Making a bootstrap see the offset charge of a loop of three Josephson junctions

Superconducting islands 1 and 2 and the ground, 0, are joined by the junctions 1–0, 1–2 (area 0.5, flux phase π) and 2–0 (area 2). A junction of the default area, 1, has capacitance C and Josephson energy 3, in units of e²/2C. A further capacitance 0.5C joins 1–2. H = 4(n − g)ᵀc⁻¹(n − g) + V, where c is the capacitance matrix in units of C, nⱼ = −i ∂/∂φⱼ counts Cooper pairs, with no cut-off, the offset charges are g = (0.3, 0), and
  V = −3 cos φ₁ − 6 cos φ₂ + 1.5 cos(φ₁ − φ₂).
Bound the ground energy E₀.

Bounds, including those on the charging energy, ε and the shift, are rounded outwards (lower ones down, upper ones up). Gaps and percentages come from the printed numbers.

Here c = [2, −1; −1, 3], so the charging energy at g = 0 is 2.4n₁² + 1.6n₁n₂ + 1.6n₂². With the offsets it is 2.4n₁² + 1.6n₁n₂ + 1.6n₂² − 1.44n₁ − 0.48n₂ + 0.216. With uⱼ = exp(iφⱼ), n − g has the same commutators as n, so squares alone can't prove more than the ground energy at g = 0. But charges are integers, which makes each of these products P nonnegative:
  n₁(n₁ − 1), n₂(n₂ − 1), (n₁ + n₂)(n₁ + n₂ − 1), (n₁ − n₂)(n₁ − n₂ − 1)

Subtracting
  0.5n₁(n₁ − 1)
leaves the charging energy 1.9n₁² + 1.6n₁n₂ + 1.6n₂² − 0.94n₁ − 0.48n₂ + 0.216, which is at least 0.0983 for all real n. Its offset can only raise the energy, so E₀ ≥ 0.0983 + min ε, where ε is the local energy of any exp F under 1.9n₁² + 1.6n₁n₂ + 1.6n₂² + V. Take
  F = 0.6 cos φ₁ + 1.2 cos φ₂ − 0.1 cos(φ₁ − φ₂)
  ∂₁F = −0.6 sin φ₁ + 0.1 sin(φ₁ − φ₂)
  ∂₂F = −1.2 sin φ₂ − 0.1 sin(φ₁ − φ₂)
  ε = −1.5035 − 1.764 cos φ₁ − 4.014 cos φ₂ + 0.342 cos 2φ₁ + 0.576 cos(φ₁ + φ₂) + 0.734 cos(φ₁ − φ₂) + 1.152 cos 2φ₂ − 0.066 cos(2φ₁ − φ₂) − 0.096 cos(φ₁ − 2φ₂) + 0.0095 cos(2φ₁ − 2φ₂)
A sum of squares proves ε ≥ −4.97, so E₀ ≥ −4.8717. With more harmonics,
  F = 0.77 cos φ₁ + 1.51 cos φ₂ − 0.03 cos 2φ₁ − 0.03 cos(φ₁ + φ₂) − 0.09 cos(φ₁ − φ₂) − 0.07 cos 2φ₂
  ε = −2.416425 − 1.23178 cos φ₁ − 3.10716 cos φ₂ + 0.336065 cos 2φ₁ + 0.76114 cos(φ₁ + φ₂) + 0.3839 cos(φ₁ − φ₂) + 1.37527 cos 2φ₂ − 0.08778 cos 3φ₁ − 0.13485 cos(2φ₁ + φ₂) − 0.00375 cos(2φ₁ − φ₂) − 0.19496 cos(φ₁ + 2φ₂) − 0.02248 cos(φ₁ − 2φ₂) − 0.33824 cos 3φ₂ + 0.00342 cos 4φ₁ + 0.00486 cos(3φ₁ + φ₂) + 0.00594 cos(3φ₁ − φ₂) + 0.009015 cos(2φ₁ + 2φ₂) + 0.000975 cos(2φ₁ − 2φ₂) + 0.01008 cos(φ₁ + 3φ₂) + 0.01008 cos(φ₁ − 3φ₂) + 0.01568 cos 4φ₂
Now ε ≥ −4.78, so E₀ ≥ −4.6817. On the charge states (0, −1), (0, 0), (0, 1), (1, −1), (1, 0),
  H = [2.296, −3, 0, −1.5, 0; −3, 0.216, −3, 0.75, −1.5; 0, −3, 1.336, 0, 0.75; −1.5, 0.75, 0, 1.656, −3; 0, −1.5, 0.75, −3, 1.176],
and the vector (0.57, 1, 0.55, 0.24, 0.38) gives E₀ ≤ −3.56.

Level L imposes ⟨O†O⟩ ≥ 0 on products of up to L of V's exponentials, or up to L − 1 and one charge, and ⟨O†PO⟩ ≥ 0 on products of up to L − 1. The duals are checked exactly. The gap is the distance to the best upper bound, relative to the shift E₀(g) − E₀(0) ≈ 0.0689.

L | free moments | lower bound without P | with P | gap | seconds
1 | 20 | −4.848 | −4.824 | 6.1 | 0.03
2 | 98 | −4.50304 | −4.43471 | 0.42 | 0.5
3 | 248 | −4.4785 | −4.4095 | 0.049 | 10

A trial state with all |nⱼ| ≤ 15 gives E₀ ≤ −4.4061. At g = 0, the last bound without P and a similar trial state put E₀(0) in [−4.4785, −4.4750], so the shift lies in [0.0655, 0.0724]. At level 2 the heaviest term with P is about 0.75 O†PO, with P = n₁(n₁ − 1) and O ≈ 1 − 0.2u₁ + 0.1u₂ + 0.1u₂⁻¹ − 0.2u₁⁻¹, rounded to tenths and without any smaller terms.

kept at level 2 (selected cases) | lower bound | part of the full gain
no P | −4.50304 | 0%
only ⟨P⟩ ≥ 0 | −4.49648 | 9.6%
only single islands' P | −4.43471 | 100%
only P = n₁(n₁ − 1) | −4.43471 | 100%
only P = n₂(n₂ − 1) | −4.50304 | 0%
only P = (n₁ + n₂)(n₁ + n₂ − 1) | −4.50304 | 0%
everything | −4.43471 | 100%

The last optimum without P has ⟨n⟩ = g, and its least ⟨P⟩ is ⟨n₁(n₁ − 1)⟩ = −0.045, which no integer charge allows.

As the first offset varies:

g₁ | E₀, from level 2 and a trial state
0 | [−4.504, −4.475]
0.1 | [−4.499, −4.465]
0.2 | [−4.475, −4.440]
0.4 | [−4.399, −4.375]